# A lower bound for every wave function made of electron pairs in fixed orbitals: one C–H σ bond and two C–N σ bonds of diaziridine

Diaziridine (CH₄N₂, SMILES C1NN1, with its heavy atoms numbered from the left). Bond lengths in Å: C–N2, C–N3 1.43; C–H5 1.08. We keep 6 electrons in 6 localized RHF/def2-SVP orbitals, and freeze the other 18. Filled in the mean field: 1 = σ(C–N3), 2 = σ(C–N2), 3 = σ(C–H5). Empty: 4 = σ*(C–H5), 5 = σ*(C–N2), 6 = σ*(C–N3). Only h_pp and the Coulomb and exchange integrals are kept, as no others matter below.

H = Σ h_pq E_pq + ½ Σ (pq|rs) (E_pq E_rs − δ_qr E_ps), where E_pq = a†_p↑ a_q↑ + a†_p↓ a_q↓. It is defined by these rounded integrals, in units of 10 millihartree, with h_pq = h_qp and (pq|rs) = (qp|rs) = (rs|pq). Any others are zero.
h11 = −308, h22 = −308, h33 = −296, h44 = −207, h55 = −225, h66 = −225
(11|11) = 72, (11|22) = 41, (11|33) = 39, (11|44) = 40, (11|55) = 43, (11|66) = 65, (22|22) = 72, (22|33) = 39, (22|44) = 40, (22|55) = 65, (22|66) = 43, (33|33) = 71, (33|44) = 64, (33|55) = 43, (33|66) = 43, (44|44) = 64, (44|55) = 43, (44|66) = 44, (55|55) = 64, (55|66) = 46, (66|66) = 64
(12|12) = 1, (13|13) = 1, (14|14) = 1, (15|15) = 1, (16|16) = 16, (23|23) = 1, (24|24) = 1, (25|25) = 16, (26|26) = 1, (34|34) = 15, (35|35) = 2, (36|36) = 2, (45|45) = 2, (46|46) = 2, (56|56) = 2

Proved bounds are rounded outwards, the gaps between them come from the printed numbers, and a number after “at most” is rounded up. Means, estimates and other approximate numbers below are rounded one at a time, so a list of them can miss its exact total in the last digit, and one that shows as zero may just be small.

Let E be the lowest energy of 6 electrons among states in which each of these orbitals is either empty or doubly occupied (seniority zero). They include perfect pairing, the antisymmetrized geminal power and pair coupled cluster in these orbitals, so a lower bound on E limits the expectation value of H in any of those wave functions.

## Pairs as hard-core bosons

Let b_p = a_p↓ a_p↑ and N_p = b_p†b_p, which is 0 or 1. The b of different orbitals commute, and b_p b_p† = 1 − N_p. On these states
H = Σ_p (2 h_pp + (pp|pp)) N_p + Σ_{p<q} (4 (pp|qq) − 2 K_pq) N_p N_q + Σ_{p<q} K_pq (b_p†b_q + b_q†b_p),
with K_pq = (pq|pq). Count departures from the mean-field state Φ by x_i = 1 − N_i for its filled orbitals and x_a = N_a for its empty ones. Then the first two sums are
D = −1139 + 228 x1 + 228 x2 + 213 x3 + 192 x4 + 180 x5 + 180 x6 + 162 x1x2 + 154 x1x3 − 158 x1x4 − 170 x1x5 − 228 x1x6 + 154 x2x3 − 158 x2x4 − 228 x2x5 − 170 x2x6 − 226 x3x4 − 168 x3x5 − 168 x3x6 + 168 x4x5 + 172 x4x6 + 180 x5x6

## A trial state

Moving a pair from i to a raises D by some Δ. If that were the only excitation, it would have the amplitude −t, with t = K/(Δ/2 + √(Δ²/4 + K²)), and would lower the energy by K t. These are the main ones.

| i → a | K | Δ | t | K t |
| --- | --- | --- | --- | --- |
| 1 → 4 | 1 | 262 | 0.004 | 0.00 |
| 1 → 5 | 1 | 238 | 0.004 | 0.00 |
| 1 → 6 | 16 | 180 | 0.088 | 1.41 |
| 2 → 4 | 1 | 262 | 0.004 | 0.00 |
| 2 → 5 | 16 | 180 | 0.088 | 1.41 |
| 2 → 6 | 1 | 238 | 0.004 | 0.00 |
| 3 → 4 | 15 | 179 | 0.083 | 1.25 |
| 3 → 5 | 2 | 225 | 0.009 | 0.02 |
| 3 → 6 | 2 | 225 | 0.009 | 0.02 |

Tuning the amplitudes numerically for the lowest energy gives
ψ = exp(−0.09 b6†b1 − 0.09 b5†b2 − 0.08 b4†b3 − 0.01 b5†b3 − 0.01 b6†b3) Φ.
Summing exactly over its 12 configurations gives ⟨x⟩ ≈ (0.008, 0.008, 0.007, 0.006, 0.008, 0.008). D has the mean −1134.925 and the hops −8.166, both rounded up, so E ≤ −1143.09.

## A nearly linear bound on D

The squares will need a positive multiple of each x, so first get rid of most of D's products. They are large, but they are nearly those of the square of the total charge. With y_i = −x_i and y_a = x_a, the sum Σ y is zero, so we may subtract (Σ λ_p y_p)(Σ y). That takes λ_p + λ_q from the coefficient of each y_p y_q, and λ_p from that of x_p, as x² = x. If every y_p y_q had the same coefficient, taking each λ to be half of it would remove them all. In general we tune the λ numerically for the best final bound, together with the bounds on the products that remain. That tuning allows the square of any combination of the b, or of the b†, and not only the simpler squares in the next section. Tuning the λ, with general squares and nothing rounded, reaches a lower bound of about −1143.17 (computed, not proved). With
λ = (82, 78, 76, 80, 88, 92),
D = −1139 + 146 x1 + 150 x2 + 137 x3 + 112 x4 + 92 x5 + 88 x6 + 2 x1x2 − 4 x1x3 + 4 x1x4 − 54 x1x6 − 62 x2x5 − 70 x3x4 − 4 x3x5
Keep each positive product k_ia x_i x_a whose filled and empty orbitals are joined by a hop, and drop the other positive products. Bound each negative one by its own x, using x_p (1 − x_q) ≥ 0:
−4 x1x3 ≥ −4 x3, −54 x1x6 ≥ −33 x1 − 21 x6, −62 x2x5 ≥ −38 x2 − 24 x5, −70 x3x4 ≥ −18 x3 − 52 x4, −4 x3x5 ≥ −4 x3
That leaves
D ≥ −1139 + 113 x1 + 112 x2 + 111 x3 + 60 x4 + 68 x5 + 67 x6 + 4 x1x4

## Squares that vanish to first order

To first order in its amplitudes, a state like ψ is annihilated by B_i = b_i† + Σ_a t_ia b_a† and by B_a = b_a + Σ_i t_ia b_i. Subtract Σ z_p B_p†B_p from H. Subtract the square of b_i†b_a + t_ia too, with the weight k_ia, which uses up a kept product and costs k_ia t_ia². That removes the hop between i and a exactly if t_ia = K_ia/(z_i + z_a + k_ia). The squares of the B also contain z_p x_p + r_p (1 − x_p), where r_p = Σ_q z_q t_pq², which we round up, and the r are what lowers the bound. A hop c between two filled or two empty orbitals becomes a square when |c| (x_p + x_q) is added, so that is taken from the x too. The z should be as large as all this allows. Subtracting μ Σ y trades the filled orbitals' coefficients against the empty ones'. The numerically tuned value μ = −27 leaves room for
z = (84.9, 83.9, 82.9, 83.9, 91.9, 90.9)
B1 = b1† + (1/172.8) b4† + (1/176.8) b5† + (16/175.8) b6†
B2 = b2† + (1/167.8) b4† + (16/175.8) b5† + (1/174.8) b6†
B3 = b3† + (15/166.8) b4† + (2/174.8) b5† + (2/173.8) b6†
B4 = b4 + (1/172.8) b1 + (1/167.8) b2 + (15/166.8) b3
B5 = b5 + (1/176.8) b1 + (16/175.8) b2 + (2/174.8) b3
B6 = b6 + (16/175.8) b1 + (1/174.8) b2 + (2/173.8) b3

The squares' cross terms also change the hops between two filled or two empty orbitals, to c = K_pq − Σ_s z_s t_ps t_qs. The table below adds up their unrounded sizes for each orbital, and rounds up. The c are about
0.90 for 1–2, 0.86 for 1–3, 0.85 for 2–3, 1.87 for 4–5, 1.87 for 4–6, 1.90 for 5–6

| orbital | coefficient of x, with μ | z | r | sizes of its leftover hops | what is left |
| --- | --- | --- | --- | --- | --- |
| 1 | 86 | 84.9 | 0.759 | 1.76 | 0.099 |
| 2 | 85 | 83.9 | 0.768 | 1.76 | 0.108 |
| 3 | 84 | 82.9 | 0.703 | 1.71 | 0.093 |
| 4 | 87 | 83.9 | 0.677 | 3.74 | 0.037 |
| 5 | 95 | 91.9 | 0.709 | 3.77 | 0.039 |
| 6 | 94 | 90.9 | 0.717 | 3.77 | 0.047 |

No leftover is negative. The terms k t² add up to at most 0.001. Hence E ≥ −1139 − 0.759 − 0.768 − 0.703 − 0.677 − 0.709 − 0.717 − 0.001 = −1143.334.

The lower bound is at most 0.25 below the upper bound. Evaluating each nonnegative part in ψ shows where that slack lies.

| part | slack |
| --- | --- |
| the squares for the filled orbitals | 0.02 |
| the squares for the empty orbitals | 0.02 |
| the squares for the leftover hops | 0.13 |
| the squares of the b_i†b_a + t | 0.00 |
| the products that were dropped or bounded | 0.06 |
| the leftover terms in x, and rounding | 0.01 |
| rounding of the total and of the rows above | 0.01 |

## Putting the other hops to work

A hop K between two filled or two empty orbitals was paid for by the plain square of b_p + b_q or its adjoint, which doesn't vanish on ψ. Use the square of B_p + B_q instead. It pays for part of the main hops as well, and should win back up to about K Σ_s (t_ps + t_qs)².

| hop | K | estimated gain |
| --- | --- | --- |
| 1–2 | 1 | 0.02 |
| 1–3 | 1 | 0.02 |
| 2–3 | 1 | 0.02 |
| 4–5 | 2 | 0.04 |
| 4–6 | 2 | 0.04 |
| 5–6 | 2 | 0.04 |

Do this for 1–2, 1–3, 2–3, 4–5, 4–6 and 5–6. So subtract Σ Z_pq B_p†B_q, where the matrix Z has z on its diagonal and these K off it, and is positive definite. The amplitudes must now solve Σ_j Z_ij t_ja + Σ_b t_ib Z_ba + k_ia t_ia = K_ia, and r_p = Σ t_pq Z_qs t_sp. With μ = −26, take
z = (87.4, 86.4, 85.3, 86.3, 94.4, 93.4)
B1 = b1† + 0.0041 b4† + 0.0039 b5† + 0.0883 b6†
B2 = b2† + 0.0042 b4† + 0.0883 b5† + 0.004 b6†
B3 = b3† + 0.0871 b4† + 0.0095 b5† + 0.0096 b6†
B4 = b4 + 0.0041 b1 + 0.0042 b2 + 0.0871 b3
B5 = b5 + 0.0039 b1 + 0.0883 b2 + 0.0095 b3
B6 = b6 + 0.0883 b1 + 0.004 b2 + 0.0096 b3

The squares' cross terms also change the hops between two filled or two empty orbitals, to c = K_pq − Z_pq − Σ t_ps Z_su t_uq. The table below adds up their unrounded sizes for each orbital, and rounds up. The c are about
−0.08 for 1–2, −0.13 for 1–3, −0.13 for 2–3, −0.11 for 4–5, −0.11 for 4–6, −0.08 for 5–6

| orbital | coefficient of x, with μ | z | r | sizes of its leftover hops | what is left |
| --- | --- | --- | --- | --- | --- |
| 1 | 87 | 87.4 | 0.735 | 0.22 | 0.115 |
| 2 | 86 | 86.4 | 0.743 | 0.22 | 0.123 |
| 3 | 85 | 85.3 | 0.679 | 0.27 | 0.109 |
| 4 | 86 | 86.3 | 0.652 | 0.23 | 0.122 |
| 5 | 94 | 94.4 | 0.686 | 0.2 | 0.086 |
| 6 | 93 | 93.4 | 0.694 | 0.2 | 0.094 |

No leftover is negative. Rounding the amplitudes leaves hops between filled and empty orbitals whose sizes add up to at most 0.043. The terms k t² add up to at most 0.001. Hence E ≥ −1139 − 0.735 − 0.743 − 0.679 − 0.652 − 0.686 − 0.694 − 0.043 − 0.001 = −1143.233.

The lower bound is at most 0.15 below the upper bound. Evaluating each nonnegative part in ψ shows where that slack lies.

| part | slack |
| --- | --- |
| the squares for the filled orbitals | 0.01 |
| the squares for the empty orbitals | 0.01 |
| the squares for the leftover hops | 0.01 |
| the squares of the b_i†b_a + t | 0.00 |
| the products that were dropped or bounded | 0.06 |
| the leftover terms in x, and rounding | 0.05 |
| rounding of the total and of the rows above | 0.01 |

## Testing a natural-orbital functional

Piris's functional PNOF7 prescribes the means of x_p x_q and b_p†b_q directly, without a wave function. Pair the orbitals as 1–6, 2–5 and 3–4, and let φ_p = √(⟨x_p⟩(1 − ⟨x_p⟩)). The two orbitals of a pair are excited together, with ⟨b_i†b_a⟩ = −φ_i. Orbitals of different pairs are excited independently, and yet have ⟨b_p†b_q⟩ = −φ_p φ_q. With ⟨x⟩ = 0.009, 0.009 and 0.008 for the pairs, which is near its minimum, and 0 for any other orbital, its energy is about −1143.34. That is below the bound, so no paired state has these means, and some part of the proof must be negative for them.

| part | value for PNOF7 |
| --- | --- |
| the squares for the filled orbitals | −0.09 |
| the squares for the empty orbitals | −0.15 |
| the squares for the leftover hops | 0.02 |
| the squares of the b_i†b_a + t | 0.00 |
| the products that were dropped or bounded | 0.06 |
| the leftover terms in x, and rounding | 0.05 |

## Result

So, rounding outwards, −1143.24 ≤ E ≤ −1143.09 is proved for this Hamiltonian. The window is 0.15 wide (about 1.5 millihartree), against the 4.09 by which the upper bound lies below the mean-field determinant. Diagonalizing in floating point gives E ≈ −1143.11, which isn't part of the proof.

# The same method for one C–H σ bond and two C–N σ bonds of diaziridine with its C–H5 bond stretched to 1.70 Å

Diaziridine (CH₄N₂, SMILES C1NN1, with its heavy atoms numbered from the left), with its C–H5 bond stretched from 1.09 to 1.70 Å. Bond lengths in Å: C–N2, C–N3 1.43. We keep 6 electrons in 6 localized RHF/def2-SVP orbitals, and freeze the other 18. Filled in the mean field: 1 = σ(C–N3), 2 = σ(C–N2), 3 = σ(C–H5). Empty: 4 = σ*(C–H5), 5 = σ*(C–N2), 6 = σ*(C–N3). Only h_pp and the Coulomb and exchange integrals are kept, as no others matter below.

H = Σ h_pq E_pq + ½ Σ (pq|rs) (E_pq E_rs − δ_qr E_ps), where E_pq = a†_p↑ a_q↑ + a†_p↓ a_q↓. It is defined by these rounded integrals, in units of 10 millihartree, with h_pq = h_qp and (pq|rs) = (qp|rs) = (rs|pq). Any others are zero.
h11 = −301, h22 = −300, h33 = −234, h44 = −210, h55 = −213, h66 = −214
(11|11) = 73, (11|22) = 42, (11|33) = 34, (11|44) = 37, (11|55) = 44, (11|66) = 65, (22|22) = 73, (22|33) = 34, (22|44) = 37, (22|55) = 65, (22|66) = 44, (33|33) = 53, (33|44) = 51, (33|55) = 36, (33|66) = 36, (44|44) = 54, (44|55) = 40, (44|66) = 40, (55|55) = 64, (55|66) = 46, (66|66) = 65
(12|12) = 1, (13|13) = 1, (14|14) = 1, (15|15) = 1, (16|16) = 17, (23|23) = 1, (24|24) = 1, (25|25) = 16, (26|26) = 1, (34|34) = 16, (35|35) = 2, (36|36) = 2, (45|45) = 2, (46|46) = 2, (56|56) = 2

Let E be the lowest energy of 6 electrons among states in which each of these orbitals is either empty or doubly occupied (seniority zero).

## Pairs as hard-core bosons

On these states
H = Σ_p (2 h_pp + (pp|pp)) N_p + Σ_{p<q} (4 (pp|qq) − 2 K_pq) N_p N_q + Σ_{p<q} K_pq (b_p†b_q + b_q†b_p),
with K_pq = (pq|pq). Count departures from the mean-field state Φ by x_i = 1 − N_i for its filled orbitals and x_a = N_a for its empty ones. Then the first two sums are
D = −1037 + 229 x1 + 227 x2 + 147 x3 + 98 x4 + 180 x5 + 177 x6 + 166 x1x2 + 134 x1x3 − 146 x1x4 − 174 x1x5 − 226 x1x6 + 134 x2x3 − 146 x2x4 − 228 x2x5 − 174 x2x6 − 172 x3x4 − 140 x3x5 − 140 x3x6 + 156 x4x5 + 156 x4x6 + 180 x5x6

## A trial state

| i → a | K | Δ | t | K t |
| --- | --- | --- | --- | --- |
| 1 → 4 | 1 | 181 | 0.006 | 0.01 |
| 1 → 5 | 1 | 235 | 0.004 | 0.00 |
| 1 → 6 | 17 | 180 | 0.0936 | 1.59 |
| 2 → 4 | 1 | 179 | 0.006 | 0.01 |
| 2 → 5 | 16 | 179 | 0.089 | 1.42 |
| 2 → 6 | 1 | 230 | 0.004 | 0.00 |
| 3 → 4 | 16 | 73 | 0.2096 | 3.35 |
| 3 → 5 | 2 | 187 | 0.011 | 0.02 |
| 3 → 6 | 2 | 184 | 0.011 | 0.02 |

Tuning the amplitudes numerically for the lowest energy gives
ψ = exp(−0.09 b6†b1 − 0.09 b5†b2 − 0.21 b4†b3 − 0.01 b5†b3 − 0.01 b6†b3) Φ.
Summing exactly over its 12 configurations gives ⟨x⟩ ≈ (0.008, 0.008, 0.042, 0.042, 0.008, 0.008). D has the mean −1030.99 and the hops −12.38, both rounded up, so E ≤ −1043.37.

## A nearly linear bound on D

With y_i = −x_i and y_a = x_a, the sum Σ y is zero, so we may subtract (Σ λ_p y_p)(Σ y). Tuning the λ, with general squares and nothing rounded, reaches a lower bound of about −1043.42 (computed, not proved). With
λ = (83, 83, 51, 65, 91, 91),
D = −1037 + 146 x1 + 144 x2 + 96 x3 + 33 x4 + 89 x5 + 86 x6 + 2 x1x4 − 52 x1x6 + 2 x2x4 − 54 x2x5 − 56 x3x4 + 2 x3x5 + 2 x3x6 − 2 x5x6
Keep each positive product k_ia x_i x_a whose filled and empty orbitals are joined by a hop, and drop the other positive products. Bound each negative one by its own x, using x_p (1 − x_q) ≥ 0:
−52 x1x6 ≥ −52 x1, −54 x2x5 ≥ −54 x2, −56 x3x4 ≥ −56 x4, −2 x5x6 ≥ −2 x5
That leaves
D ≥ −1037 + 94 x1 + 90 x2 + 96 x3 − 23 x4 + 87 x5 + 86 x6 + 2 x1x4 + 2 x2x4 + 2 x3x5 + 2 x3x6

## Squares that vanish to first order

Subtract Σ z_p B_p†B_p from H. Subtract the square of b_i†b_a + t_ia too, with the weight k_ia, which uses up a kept product and costs k_ia t_ia². That removes the hop between i and a exactly if t_ia = K_ia/(z_i + z_a + k_ia). The numerically tuned value μ = −57 leaves room for
z = (36.6, 32.6, 39.1, 32.2, 140.4, 139.5)
B1 = b1† + (1/70.8) b4† + (1/177) b5† + (17/176.1) b6†
B2 = b2† + (1/66.8) b4† + (16/173) b5† + (1/172.1) b6†
B3 = b3† + (16/71.3) b4† + (2/181.5) b5† + (2/180.6) b6†
B4 = b4 + (1/70.8) b1 + (1/66.8) b2 + (16/71.3) b3
B5 = b5 + (1/177) b1 + (16/173) b2 + (2/181.5) b3
B6 = b6 + (17/176.1) b1 + (1/172.1) b2 + (2/180.6) b3

The squares' cross terms also change the hops between two filled or two empty orbitals, to c = K_pq − Σ_s z_s t_ps t_qs. The table below adds up their unrounded sizes for each orbital, and rounds up. The c are about
0.84 for 1–2, 0.74 for 1–3, 0.74 for 2–3, 1.86 for 4–5, 1.85 for 4–6, 1.96 for 5–6

| orbital | coefficient of x, with μ | z | r | sizes of its leftover hops | what is left |
| --- | --- | --- | --- | --- | --- |
| 1 | 37 | 36.6 | 1.311 | 1.59 | 0.121 |
| 2 | 33 | 32.6 | 1.213 | 1.59 | 0.023 |
| 3 | 39 | 39.1 | 1.656 | 1.48 | 0.076 |
| 4 | 34 | 32.2 | 1.984 | 3.71 | 0.074 |
| 5 | 144 | 140.4 | 0.285 | 3.82 | 0.065 |
| 6 | 143 | 139.5 | 0.347 | 3.81 | 0.037 |

No leftover is negative. The terms k t² add up to at most 0.002. Hence E ≥ −1037 − 1.311 − 1.213 − 1.656 − 1.984 − 0.285 − 0.347 − 0.002 = −1043.798.

The lower bound is at most 0.43 below the upper bound.

| part | slack |
| --- | --- |
| the squares for the filled orbitals | 0.03 |
| the squares for the empty orbitals | 0.04 |
| the squares for the leftover hops | 0.32 |
| the squares of the b_i†b_a + t | 0.00 |
| the products that were dropped or bounded | 0.02 |
| the leftover terms in x, and rounding | 0.01 |
| rounding of the total and of the rows above | 0.01 |

## Putting the other hops to work

A hop K between two filled or two empty orbitals was paid for by the plain square of b_p + b_q or its adjoint, which doesn't vanish on ψ. Use the square of B_p + B_q instead.

| hop | K | estimated gain |
| --- | --- | --- |
| 1–2 | 1 | 0.02 |
| 1–3 | 1 | 0.07 |
| 2–3 | 1 | 0.07 |
| 4–5 | 2 | 0.13 |
| 4–6 | 2 | 0.14 |
| 5–6 | 2 | 0.04 |

Do this for 1–2, 1–3, 2–3, 4–5, 4–6 and 5–6. So subtract Σ Z_pq B_p†B_q, where the matrix Z has z on its diagonal and these K off it, and is positive definite. The amplitudes must now solve Σ_j Z_ij t_ja + Σ_b t_ib Z_ba + k_ia t_ia = K_ia, and r_p = Σ t_pq Z_qs t_sp. With μ = −56, take
z = (38.8, 34.7, 41.1, 34.5, 143.1, 142.1)
B1 = b1† + 0.0078 b4† + 0.0038 b5† + 0.0938 b6†
B2 = b2† + 0.0083 b4† + 0.0898 b5† + 0.004 b6†
B3 = b3† + 0.211 b4† + 0.0079 b5† + 0.0079 b6†
B4 = b4 + 0.0078 b1 + 0.0083 b2 + 0.211 b3
B5 = b5 + 0.0038 b1 + 0.0898 b2 + 0.0079 b3
B6 = b6 + 0.0938 b1 + 0.004 b2 + 0.0079 b3

The squares' cross terms also change the hops between two filled or two empty orbitals, to c = K_pq − Z_pq − Σ t_ps Z_su t_uq. The table below adds up their unrounded sizes for each orbital, and rounds up. The c are about
−0.12 for 1–2, −0.21 for 1–3, −0.21 for 2–3, −0.12 for 4–5, −0.12 for 4–6, −0.04 for 5–6

| orbital | coefficient of x, with μ | z | r | sizes of its leftover hops | what is left |
| --- | --- | --- | --- | --- | --- |
| 1 | 38 | 38.8 | 1.259 | 0.34 | 0.119 |
| 2 | 34 | 34.7 | 1.164 | 0.34 | 0.124 |
| 3 | 40 | 41.1 | 1.568 | 0.42 | 0.048 |
| 4 | 33 | 34.5 | 1.842 | 0.24 | 0.102 |
| 5 | 143 | 143.1 | 0.286 | 0.16 | 0.026 |
| 6 | 142 | 142.1 | 0.347 | 0.16 | 0.087 |

No leftover is negative. Rounding the amplitudes leaves hops between filled and empty orbitals whose sizes add up to at most 0.029. The terms k t² add up to at most 0.001. Hence E ≥ −1037 − 1.259 − 1.164 − 1.568 − 1.842 − 0.286 − 0.347 − 0.029 − 0.001 = −1043.496.

The lower bound is at most 0.13 below the upper bound.

| part | slack |
| --- | --- |
| the squares for the filled orbitals | 0.01 |
| the squares for the empty orbitals | 0.01 |
| the squares for the leftover hops | 0.03 |
| the squares of the b_i†b_a + t | 0.00 |
| the products that were dropped or bounded | 0.02 |
| the leftover terms in x, and rounding | 0.04 |
| rounding of the total and of the rows above | 0.02 |

## Testing a natural-orbital functional

Piris's functional PNOF7 prescribes the means of x_p x_q and b_p†b_q directly, without a wave function. Pair the orbitals as 1–6, 2–5 and 3–4, and let φ_p = √(⟨x_p⟩(1 − ⟨x_p⟩)). With ⟨x⟩ = 0.011, 0.01 and 0.048 for the pairs, which is near its minimum, and 0 for any other orbital, its energy is about −1043.92. That is below the bound, so no paired state has these means, and some part of the proof must be negative for them.

| part | value for PNOF7 |
| --- | --- |
| the squares for the filled orbitals | −0.18 |
| the squares for the empty orbitals | −0.38 |
| the squares for the leftover hops | 0.07 |
| the squares of the b_i†b_a + t | 0.00 |
| the products that were dropped or bounded | 0.02 |
| the leftover terms in x, and rounding | 0.05 |

## Result

So, rounding outwards, −1043.50 ≤ E ≤ −1043.37 is proved for this Hamiltonian. The window is 0.13 wide (about 1.3 millihartree), against the 6.37 by which the upper bound lies below the mean-field determinant. Diagonalizing in floating point gives E ≈ −1043.39, which isn't part of the proof.

# The same method for one C–H σ bond and two C–N σ bonds of diaziridine with its C–H5 bond stretched to 2.40 Å

Diaziridine (CH₄N₂, SMILES C1NN1, with its heavy atoms numbered from the left), with its C–H5 bond stretched from 1.09 to 2.40 Å. Bond lengths in Å: C–N2, C–N3 1.43. We keep 6 electrons in 6 localized RHF/def2-SVP orbitals, and freeze the other 18. Filled in the mean field: 1 = σ(C–N3), 2 = σ(C–N2), 3 = σ(C–H5). Empty: 4 = σ*(C–H5), 5 = σ*(C–N2), 6 = σ*(C–N3). Only h_pp and the Coulomb and exchange integrals are kept, as no others matter below.

H = Σ h_pq E_pq + ½ Σ (pq|rs) (E_pq E_rs − δ_qr E_ps), where E_pq = a†_p↑ a_q↑ + a†_p↓ a_q↓. It is defined by these rounded integrals, in units of 10 millihartree, with h_pq = h_qp and (pq|rs) = (qp|rs) = (rs|pq). Any others are zero.
h11 = −296, h22 = −294, h33 = −193, h44 = −201, h55 = −206, h66 = −207
(11|11) = 73, (11|22) = 42, (11|33) = 29, (11|44) = 36, (11|55) = 43, (11|66) = 66, (22|22) = 72, (22|33) = 29, (22|44) = 36, (22|55) = 65, (22|66) = 44, (33|33) = 42, (33|44) = 42, (33|55) = 30, (33|66) = 30, (44|44) = 46, (44|55) = 38, (44|66) = 38, (55|55) = 64, (55|66) = 46, (66|66) = 65
(12|12) = 1, (13|13) = 1, (14|14) = 1, (15|15) = 1, (16|16) = 17, (23|23) = 1, (24|24) = 2, (25|25) = 17, (26|26) = 2, (34|34) = 16, (35|35) = 1, (36|36) = 1, (45|45) = 2, (46|46) = 2, (56|56) = 2

Let E be the lowest energy of 6 electrons among states in which each of these orbitals is either empty or doubly occupied (seniority zero).

## Pairs as hard-core bosons

On these states
H = Σ_p (2 h_pp + (pp|pp)) N_p + Σ_{p<q} (4 (pp|qq) − 2 K_pq) N_p N_q + Σ_{p<q} K_pq (b_p†b_q + b_q†b_p),
with K_pq = (pq|pq). Count departures from the mean-field state Φ by x_i = 1 − N_i for its filled orbitals and x_a = N_a for its empty ones. Then the first two sums are
D = −985 + 239 x1 + 236 x2 + 116 x3 + 62 x4 + 166 x5 + 171 x6 + 166 x1x2 + 114 x1x3 − 142 x1x4 − 170 x1x5 − 230 x1x6 + 114 x2x3 − 140 x2x4 − 226 x2x5 − 172 x2x6 − 136 x3x4 − 118 x3x5 − 118 x3x6 + 148 x4x5 + 148 x4x6 + 180 x5x6

## A trial state

| i → a | K | Δ | t | K t |
| --- | --- | --- | --- | --- |
| 1 → 4 | 1 | 159 | 0.006 | 0.01 |
| 1 → 5 | 1 | 235 | 0.004 | 0.00 |
| 1 → 6 | 17 | 180 | 0.0936 | 1.59 |
| 2 → 4 | 2 | 158 | 0.013 | 0.03 |
| 2 → 5 | 17 | 176 | 0.096 | 1.63 |
| 2 → 6 | 2 | 235 | 0.009 | 0.02 |
| 3 → 4 | 16 | 42 | 0.3375 | 5.40 |
| 3 → 5 | 1 | 164 | 0.006 | 0.01 |
| 3 → 6 | 1 | 169 | 0.006 | 0.01 |

Tuning the amplitudes numerically for the lowest energy gives
ψ = exp(−0.09 b6†b1 − 0.01 b4†b2 − 0.1 b5†b2 − 0.01 b6†b2 − 0.34 b4†b3) Φ.
Summing exactly over its 12 configurations gives ⟨x⟩ ≈ (0.008, 0.010, 0.104, 0.104, 0.010, 0.008). D has the mean −977.41 and the hops −16.21, both rounded up, so E ≤ −993.62.

## A nearly linear bound on D

With y_i = −x_i and y_a = x_a, the sum Σ y is zero, so we may subtract (Σ λ_p y_p)(Σ y). Tuning the λ, with general squares and nothing rounded, reaches a lower bound of about −993.65 (computed, not proved). With
λ = (84, 82, 30, 58, 90, 90),
D = −985 + 155 x1 + 154 x2 + 86 x3 + 4 x4 + 76 x5 + 81 x6 + 4 x1x5 − 56 x1x6 + 2 x2x3 − 54 x2x5 − 48 x3x4 + 2 x3x5 + 2 x3x6
Keep each positive product k_ia x_i x_a whose filled and empty orbitals are joined by a hop, and drop the other positive products. Bound each negative one by its own x, using x_p (1 − x_q) ≥ 0:
−56 x1x6 ≥ −56 x1, −54 x2x5 ≥ −54 x5, −48 x3x4 ≥ −48 x3
That leaves
D ≥ −985 + 99 x1 + 154 x2 + 38 x3 + 4 x4 + 22 x5 + 81 x6 + 4 x1x5 + 2 x3x5 + 2 x3x6

## Squares that vanish to first order

Subtract Σ z_p B_p†B_p from H. Subtract the square of b_i†b_a + t_ia too, with the weight k_ia, which uses up a kept product and costs k_ia t_ia². That removes the hop between i and a exactly if t_ia = K_ia/(z_i + z_a + k_ia). The numerically tuned value μ = −18 leaves room for
z = (80.1, 134.6, 21.3, 21.4, 37.7, 96)
B1 = b1† + (1/101.5) b4† + (1/121.8) b5† + (17/176.1) b6†
B2 = b2† + (2/156) b4† + (17/172.3) b5† + (2/230.6) b6†
B3 = b3† + (16/42.7) b4† + (1/61) b5† + (1/119.3) b6†
B4 = b4 + (1/101.5) b1 + (2/156) b2 + (16/42.7) b3
B5 = b5 + (1/121.8) b1 + (17/172.3) b2 + (1/61) b3
B6 = b6 + (17/176.1) b1 + (2/230.6) b2 + (1/119.3) b3

The squares' cross terms also change the hops between two filled or two empty orbitals, to c = K_pq − Σ_s z_s t_ps t_qs. The table below adds up their unrounded sizes for each orbital, and rounds up. The c are about
0.89 for 1–2, 0.84 for 1–3, 0.83 for 2–3, 1.69 for 4–5, 1.84 for 4–6, 1.82 for 5–6

| orbital | coefficient of x, with μ | z | r | sizes of its leftover hops | what is left |
| --- | --- | --- | --- | --- | --- |
| 1 | 81 | 80.1 | 0.9 | 1.73 | 0.07 |
| 2 | 136 | 134.6 | 0.378 | 1.72 | 0.058 |
| 3 | 20 | 21.3 | 3.022 | 1.67 | 0.052 |
| 4 | 22 | 21.4 | 3.021 | 3.54 | 0.081 |
| 5 | 40 | 37.7 | 1.322 | 3.52 | 0.102 |
| 6 | 99 | 96 | 0.759 | 3.67 | 0.089 |

No leftover is negative. The terms k t² add up to at most 0.001. Hence E ≥ −985 − 0.9 − 0.378 − 3.022 − 3.021 − 1.322 − 0.759 − 0.001 = −994.403.

The lower bound is at most 0.79 below the upper bound.

| part | slack |
| --- | --- |
| the squares for the filled orbitals | 0.05 |
| the squares for the empty orbitals | 0.05 |
| the squares for the leftover hops | 0.65 |
| the squares of the b_i†b_a + t | 0.00 |
| the products that were dropped or bounded | 0.00 |
| the leftover terms in x, and rounding | 0.02 |
| rounding of the total and of the rows above | 0.02 |

## Putting the other hops to work

A hop K between two filled or two empty orbitals was paid for by the plain square of b_p + b_q or its adjoint, which doesn't vanish on ψ. Use the square of B_p + B_q instead.

| hop | K | estimated gain |
| --- | --- | --- |
| 1–2 | 1 | 0.02 |
| 1–3 | 1 | 0.16 |
| 2–3 | 1 | 0.16 |
| 4–5 | 2 | 0.33 |
| 4–6 | 2 | 0.32 |
| 5–6 | 2 | 0.05 |

Do this for 1–2, 1–3, 2–3, 4–5, 4–6 and 5–6. So subtract Σ Z_pq B_p†B_q, where the matrix Z has z on its diagonal and these K off it, and is positive definite. The amplitudes must now solve Σ_j Z_ij t_ja + Σ_b t_ib Z_ba + k_ia t_ia = K_ia, and r_p = Σ t_pq Z_qs t_sp. With μ = −17, take
z = (82.6, 137, 23.4, 23.4, 39.9, 98.4)
B1 = b1† + 0.0043 b4† + 0.0056 b5† + 0.0938 b6†
B2 = b2† + 0.009 b4† + 0.0959 b5† + 0.0072 b6†
B3 = b3† + 0.3414 b4† + 0.0033 b5† + 0.0017 b6†
B4 = b4 + 0.0043 b1 + 0.009 b2 + 0.3414 b3
B5 = b5 + 0.0056 b1 + 0.0959 b2 + 0.0033 b3
B6 = b6 + 0.0938 b1 + 0.0072 b2 + 0.0017 b3

The squares' cross terms also change the hops between two filled or two empty orbitals, to c = K_pq − Z_pq − Σ t_ps Z_su t_uq. The table below adds up their unrounded sizes for each orbital, and rounds up. The c are about
−0.11 for 1–2, −0.12 for 1–3, −0.16 for 2–3, −0.18 for 4–5, −0.09 for 4–6, −0.15 for 5–6

| orbital | coefficient of x, with μ | z | r | sizes of its leftover hops | what is left |
| --- | --- | --- | --- | --- | --- |
| 1 | 82 | 82.6 | 0.872 | 0.23 | 0.042 |
| 2 | 137 | 137 | 0.381 | 0.27 | 0.111 |
| 3 | 21 | 23.4 | 2.735 | 0.28 | 0.055 |
| 4 | 21 | 23.4 | 2.75 | 0.28 | 0.07 |
| 5 | 39 | 39.9 | 1.265 | 0.33 | 0.035 |
| 6 | 98 | 98.4 | 0.736 | 0.24 | 0.096 |

No leftover is negative. Rounding the amplitudes leaves hops between filled and empty orbitals whose sizes add up to at most 0.031. The terms k t² add up to at most 0.001. Hence E ≥ −985 − 0.872 − 0.381 − 2.735 − 2.75 − 1.265 − 0.736 − 0.031 − 0.001 = −993.771.

The lower bound is at most 0.16 below the upper bound.

| part | slack |
| --- | --- |
| the squares for the filled orbitals | 0.01 |
| the squares for the empty orbitals | 0.01 |
| the squares for the leftover hops | 0.06 |
| the squares of the b_i†b_a + t | 0.00 |
| the products that were dropped or bounded | 0.00 |
| the leftover terms in x, and rounding | 0.05 |
| rounding of the total and of the rows above | 0.03 |

## Testing a natural-orbital functional

Piris's functional PNOF7 prescribes the means of x_p x_q and b_p†b_q directly, without a wave function. Pair the orbitals as 1–6, 2–5 and 3–4, and let φ_p = √(⟨x_p⟩(1 − ⟨x_p⟩)). With ⟨x⟩ = 0.011, 0.012 and 0.113 for the pairs, which is near its minimum, and 0 for any other orbital, its energy is about −994.41. That is below the bound, so no paired state has these means, and some part of the proof must be negative for them.

| part | value for PNOF7 |
| --- | --- |
| the squares for the filled orbitals | −0.33 |
| the squares for the empty orbitals | −0.49 |
| the squares for the leftover hops | 0.12 |
| the squares of the b_i†b_a + t | 0.00 |
| the products that were dropped or bounded | 0.00 |
| the leftover terms in x, and rounding | 0.06 |

## Result

So, rounding outwards, −993.78 ≤ E ≤ −993.62 is proved for this Hamiltonian. The window is 0.16 wide (about 1.6 millihartree), against the 8.62 by which the upper bound lies below the mean-field determinant. Diagonalizing in floating point gives E ≈ −993.64, which isn't part of the proof.